Moment hierarchy for the spin-1/2 Heisenberg model on the deltoidal trihexagonal lattice, J = (1, 1)

Spins 1/2 sit on the infinite deltoidal trihexagonal lattice (the dual of the tiling 3.4.6.4). Its 2D cell has six sites (A, B1 to B3, C1, C2), and B1(−1,1) is B1 shifted by (−1,1) cells. Each cell's twelve bonds form two symmetry classes:
class 1, J₁ = 1: A–B1, A–B1(−1,1), A–B2, A–B2(−1,0), A–B3, A–B3(0,1) (making a connected net)
class 2, J₂ = 1: B1–C1, B1–C2, B2–C1(0,1), B2–C2, B3–C1, B3–C2(−1,0) (making a connected net)
H = Σ J Sᵢ·Sⱼ counts each bond once, with ħ = 1. Bound the ground-state energy per site, e.

Bounds and proved ranges are rounded outwards (lower ends down, upper ends up), and a tiny safety margin can shift even round values. Gaps and percentages come from the printed numbers.

Let c₁, c₂ be the means of ⟨S·S⟩ over each class. Then e = c₁ + c₂. Squares give a first bound. Their four-spin terms cancel by S×S = iS, and an unbonded pair is given its extreme S·S.
Let S be A's spin, and L₁ the sum over B1, B1(−1,1), B2, B2(−1,0), B3, B3(0,1). For U = −4S − 0.5 L₁ + iS×L₁ and V = 2 + S·L₁,
  0 ≤ U†·U + V² = 16 + 14S·L₁ + L₁².
On average S·L₁ = 6c₁ and L₁² ≤ 12, so 84c₁ ≥ −28.
Let S be B1's spin, and L₁ the sum over A, A(1,−1) and L₂ the sum over C1, C2. For U = −2.7 S − 0.4 L₁ − 0.5 L₂ + iS×(0.8 L₁ + L₂) and V = 1.3 + S·(0.8 L₁ + L₂),
  0 ≤ U†·U + V² = 7.1575 + 7.28 S·L₁ + 8.7 S·L₂ + 0.64 L₁² + 1.6 L₁·L₂ + L₂².
On average S·L₁ = 2c₁, S·L₂ = 2c₂, L₁² ≤ 2, L₁·L₂ ≤ 1 and L₂² ≤ 2, so 14.56 c₁ + 17.4 c₂ ≥ −12.0375.
Multiplying by 0.001943 and 5/87 and adding gives e ≥ −0.74622 + R, with the remainder R = 0.000007 c₁ (rounded away from zero). Since c₁ ≥ −3/4, R ≥ −0.00001. So e ≥ −0.7463.

Any state bounds e from above. These repeat a unit along the given cell vectors, perhaps with commuting or disjoint gates on top, so that interval arithmetic can evaluate them on the infinite lattice.
optimized unit | repeated by | e ≤
six unentangled spins | (1,0) (0,1) | −0.5 + 10⁻⁶
six spins with 12 commuting gates exp(−iθSᶻSᶻ), one a bond, in local axes | (1,0) (0,1) | −0.6365
one 16-site and one 8-site cluster | (2,−2) (1,1) | −0.6121
one 16-site and one 8-site cluster joined by four 4-site and two 2-site gates | (2,−2) (1,1) | −0.6509

The matrix ⟨P†Q⟩ over any list of operators is positive semidefinite in every state. A ground state averaged over symmetries keeps its energy, so entries can be equated under translations and 12 point operations, and many vanish or coincide by spin symmetries and time reversal. Optimizing over the remaining entries, or moments, is a semidefinite program, whose dual certificate is verified in interval arithmetic. Lists are centred on A, B1 and C1, with 1 included, and reach is the sum of an operator's sites' distances from the centre, in bonds. For example, with A, B1, B2 as sites 0 to 2, the matrix's real part, summed over components, includes
P \ Q | S₀ | S₁ | S₂ | iS₀×S₁ | iS₀×S₂
S₀ | 3/4 | c₁ | c₁ | −c₁ | −c₁
S₁ | c₁ | 3/4 | ⟨S₁·S₂⟩ | c₁ | 0
S₂ | c₁ | ⟨S₁·S₂⟩ | 3/4 | 0 | c₁
iS₀×S₁ | −c₁ | c₁ | 0 | 3/8 − (1/2)c₁ | (1/2)⟨S₁·S₂⟩
iS₀×S₂ | −c₁ | 0 | c₁ | (1/2)⟨S₁·S₂⟩ | 3/8 − (1/2)c₁

rung | operators added (how many at each centre) | moments | e ≥ | relative gap to −0.6509 | uncertified c₁, c₂ | seconds
1 | Sᵢ to reach 1 (7+5+4) | 8 | −1.5001 | 130% | −0.75, −0.75 | <0.1
2 | Sᵢ to reach 4 (73+61+40) | 94 | −1.5001 | 130% | −0.75, −0.75 | <0.1
3 | Sᵢ·Sⱼ on bonds to reach 3 (24+18+12) | 128 | −0.9970 | 53% | −0.48, −0.52 | 0.1
4 | Sᵢ×Sⱼ on bonds to reach 5 (60+44+30) | 349 | −0.7007 | 7.7% | −0.31, −0.39 | 0.3
5 | rank-2 SᵢSⱼ on bonds to reach 3 (24+18+12) | 349 | −0.7007 | 7.7% | −0.31, −0.39 | 0.4
6 | products of spins two steps apart to reach 2 (81+48+27) | 770 | −0.6902 | 6.0% | −0.30, −0.39 | 1
7 | three-spin products to reach 3 (132+80+48) | 1370 | −0.6862 | 5.4% | −0.30, −0.38 | 4
8 | Sᵢ to reach 5 (115+97+73); Sᵢ·Sⱼ on bonds to reach 7 (120+90+60); Sᵢ×Sⱼ on bonds to reach 7 (120+90+60); rank-2 SᵢSⱼ on bonds to reach 7 (120+90+60); products of spins two steps apart to reach 4 (243+186+126); three-spin products to reach 4 (156+96+60) | 4464 | −0.6812 | 4.7% | −0.30, −0.38 | 58
Rank 2 is the symmetric traceless part of the tensor product, and pairs two steps apart get all three products. Three-spin products live on connected triples, as Sᵢ(Sⱼ·Sₖ) and Sᵢ·(Sⱼ×Sₖ). The levels of a three-arm star require 3c₂ ≥ −1.25, but rungs 1, 2 and 3 have −2.25, −2.25 and −1.56. Rung 4 has −1.17.

Starting from rung 7's −0.6862, each group of operators is either dropped or extended by one shell, and the extensions' gains were used to choose rung 8:
operators | e ≥ if dropped | next reach (how many) | moments | e ≥ if extended
Sᵢ | −0.6963 | 5 (115+97+73) | 1856 | −0.6855
Sᵢ·Sⱼ on bonds | −0.6862 | 5 (60+44+30) | 1546 | −0.6862
Sᵢ×Sⱼ on bonds | −0.6976 | 7 (120+90+60) | 1903 | −0.6840
rank-2 SᵢSⱼ on bonds | −0.6862 | 5 (60+44+30) | 1546 | −0.6862
products of spins two steps apart | −0.6887 | 4 (243+186+126) | 2496 | −0.6838
three-spin products | −0.6902 | 4 (156+96+60) | 1689 | −0.6856
Dropping Sᵢ×Sⱼ on bonds costs most, 0.0114 or 32% of that rung's gap. Of the extensions that were run, that of products of spins two steps apart gains most, 0.0024 or 6.8% of that rung's gap. Adding Sᵢ·Sⱼ on bonds gained 0.5031 at first, but none of that is lost by dropping them now.

Rung 8 raises the −0.7463 worked out above to −0.6812, with a separate certificate that isn't printed. So −0.6812 ≤ e ≤ −0.6509, which is 0.1509 to 0.1812 below the unentangled state's −0.5. Quantum Monte Carlo on 864 sites at temperature 1/40 gives an uncertified −0.6640 ± 0.0001, 57% of the way from the lower bound to the upper. Minimizing and maximizing a mean under rung 7 and e ≤ −0.6509 bounds it too.
symmetry-averaged mean | rung 8, uncertified | best trial state | proved range
c₁ | −0.302 | −0.289 | −0.324 to −0.255
c₂ | −0.379 | −0.362 | −0.396 to −0.327
S·S on A–C1 (2 steps) | 0.205 | not run | 0.122 to 0.240
S·S on A–A(1,0) (2 steps) | 0.177 | not run | 0.007 to 0.248
S·S on A–B1(−1,0) (3 steps) | −0.178 | not run | −0.297 to −0.009
S·S on A–B1(1,0) (3 steps) | −0.161 | not run | −0.278 to 0.058
S·S on A–C1(1,0) (4 steps) | 0.166 | not run | not run

At other values of J₂, rung 7 and a state with commuting gates, its repeating unit and angles chosen afresh for each row, give these bounds, beside the rung's uncertified means:
J₂ | e ≥ | e ≤ | relative gap | c₁ | c₂ | S·S on A–C1
0.25 | −0.4066 | −0.3882 | 4.7% | −0.32 | −0.35 | 0.22
0.5 | −0.4971 | −0.4673 | 6.4% | −0.31 | −0.37 | 0.21
0.75 | −0.5910 | −0.5507 | 7.3% | −0.31 | −0.38 | 0.21
1.25 | −0.7822 | −0.7236 | 8.1% | −0.30 | −0.38 | 0.20
1.5 | −0.8786 | −0.8115 | 8.3% | −0.30 | −0.39 | 0.20
2 | −1.0723 | −0.9892 | 8.4% | −0.30 | −0.39 | 0.20